Delsarte–Yudin bounds for 26 particles on the sphere S² with the harmonic contact repulsion max(0, 1 − r/1.1)²

N = 26 classical particles lie on the unit sphere in ℝ³, and r is the chord between two. The energy E sums max(0, 1 − r/1.1)² over all 325 pairs, and E₀ is its minimum. Particles may coincide.

Bounds are rounded outwards (lower ones down, upper ones up). Gaps and the slack on the trial come from the printed bounds, and shares of the slack are rounded so that they add up.

Write max(0, 1 − r/1.1)² as f(t), with t = x·y = 1 − r²/2. The zonal polynomials of S² are P₁ = t, P₂ = (3t² − 1)/2, P₃ = (5t³ − 3t)/2, P₄ = (35t⁴ − 30t² + 3)/8, P₅ = (63t⁵ − 70t³ + 15t)/8, … By the addition theorem, each structure factor S_k = 1 + (1/13) Σ_pairs P_k(t) is a sum of squares. For h = Σ c_k P_k,
E = 338 c₀ − 13 h(1) + Σ_pairs (f − h) + 13 Σ_(k≥1) c_k S_k,
so E₀ ≥ 338 c₀ − 13 h(1) if h ≤ f and c₁, c₂, … ≥ 0. Numerically f = 0.0504 + 0.133 P₁ + 0.170 P₂ + 0.159 P₃ + 0.118 P₄ + 0.0720 P₅ + 0.0403 P₆ + 0.0267 P₇ + 0.0239 P₈ + … No coefficient with 1 ≤ k ≤ 20 is below −10⁻⁵.

Linear programs find h, and interval arithmetic proves h ≤ f. The dual optimum (uncertified) gives a particle w partners at each contact point t, and its first negative S_k shows the least degree worth trying next. Up to degree 2 nothing beats h = 0 noticeably.
degree | t (w) with w ≥ 0.01 | f(t) | lower bound | next S_k ≤ −0.002 (k ≤ 30) | seconds
3 | −0.598 (12.4), 0.507 (12.6) | 0, 0.009 | 1.55 | S₄ = −7.8 | 0.09
4 | −1 (2.7), −0.329 (12.6), 0.609 (9.7) | 0, 0, 0.038 | 4.80 | S₅ = −7.6 | 0.05
5 | −0.79 (6.7), −0.066 (10.9), 0.679 (7.4) | 0, 0, 0.074 | 7.122 | S₆ = −5.0 | 0.04
7 | −1 (1.1), −0.707 (6.2), −0.112 (8.6), 0.495 (6.2), 0.802 (2.9) | 0, 0, 0, 0.007, 0.183 | 7.604 | S₉ = −4.9 | 0.06
9 | −0.913 (2.7), −0.602 (5.4), −0.075 (7.9), 0.493 (5.9), 0.797 (3.1) | 0, 0, 0, 0.007, 0.177 | 7.636 | S₁₀ = −2.7 | 0.09
12 | −1 (0.31), −0.845 (4), −0.485 (4.5), −0.07 (7), 0.48 (6), 0.798 (3.1) | 0, 0, 0, 0, 0.005, 0.178 | 7.655 | S₁₃ = −1.6 | 0.07
30 | −1 (0.17), …, 0.042 (1.3), 0.49 (5.9), 0.591 (0.44), 0.811 (2.8) | 0, …, 0, 0.007, 0.032, 0.195 | 7.6726 | – | 0.1

The best of 300 descents has, numerically, the point group D6d and 3 kinds of site (12 + 12 + 2), with t from −1 to 0.824. Its S_k start 0, 0.0012, 0, 0.00069, 0, 0.058, 2.1, 1.1. Its verified energy gives 7.6726 ≤ E₀ ≤ 7.7723. Relative to the upper bound, the gap is 80% at degree 3, 38% at 4, 8.4% at 5, 2.2% at 7, 1.8% at 9, 1.5% at 12 and 1.3% at 30.

A short certificate is exactly
h = 0.045484 + 0.11964 P₁ + 0.15108 P₂ + 0.13504 P₃ + 0.08913 P₄ + 0.04106 P₅ + 0.01051 P₆ + 0.00121 P₉ + 0.00074 P₁₀,
with h ≤ f proved on 26 subintervals. It has h(1) = 0.593894 against f(1) = 1, so E₀ ≥ 7.652. Its slack on the trial is 0.120. From unrounded values, the S_k supply 17.4% of that, including S₆ (6.6%) and S₁₀ (7.7%). The table shares out the rest, assigning the trial's pairs to the nearest local minimum of f − h.
t | P₁, P₂, P₃, P₄, P₅, P₆, P₉, P₁₀ | f | h | pairs | share of slack
−1 | −1, 1, −1, 1, −1, 1, −1, 1 | 0 | −0.000006 | 19 | 1.1%
−0.845 | −0.845, 0.571, −0.241, −0.072, 0.302, −0.408, 0.056, 0.133 | 0 | −0.000003 | 48 | 2.2%
−0.486 | −0.486, −0.146, 0.442, −0.267, −0.12, 0.329, 0.275, −0.154 | 0 | −0.000011 | 36 | 0.6%
−0.069 | −0.069, −0.493, 0.103, 0.357, −0.127, −0.282, −0.158, −0.184 | 0 | −0.000008 | 102 | 24.4%
0.48 | 0.48, −0.154, −0.444, −0.257, 0.133, 0.331, −0.276, −0.138 | 0.005315 | 0.005310 | 72 | 32.8%
0.798 | 0.798, 0.455, 0.073, −0.239, −0.402, −0.389, 0.196, 0.303 | 0.178230 | 0.178229 | 48 | 21.5%

The same h gives E₀ ≥ 0.022742N² − 0.296947N for every N.
N | lower | upper
24 | 5.972 | 6.090
25 | 6.790 | 6.937
26 | 7.652 | 7.7723
27 | 8.561 | 8.697
28 | 9.515 | 9.652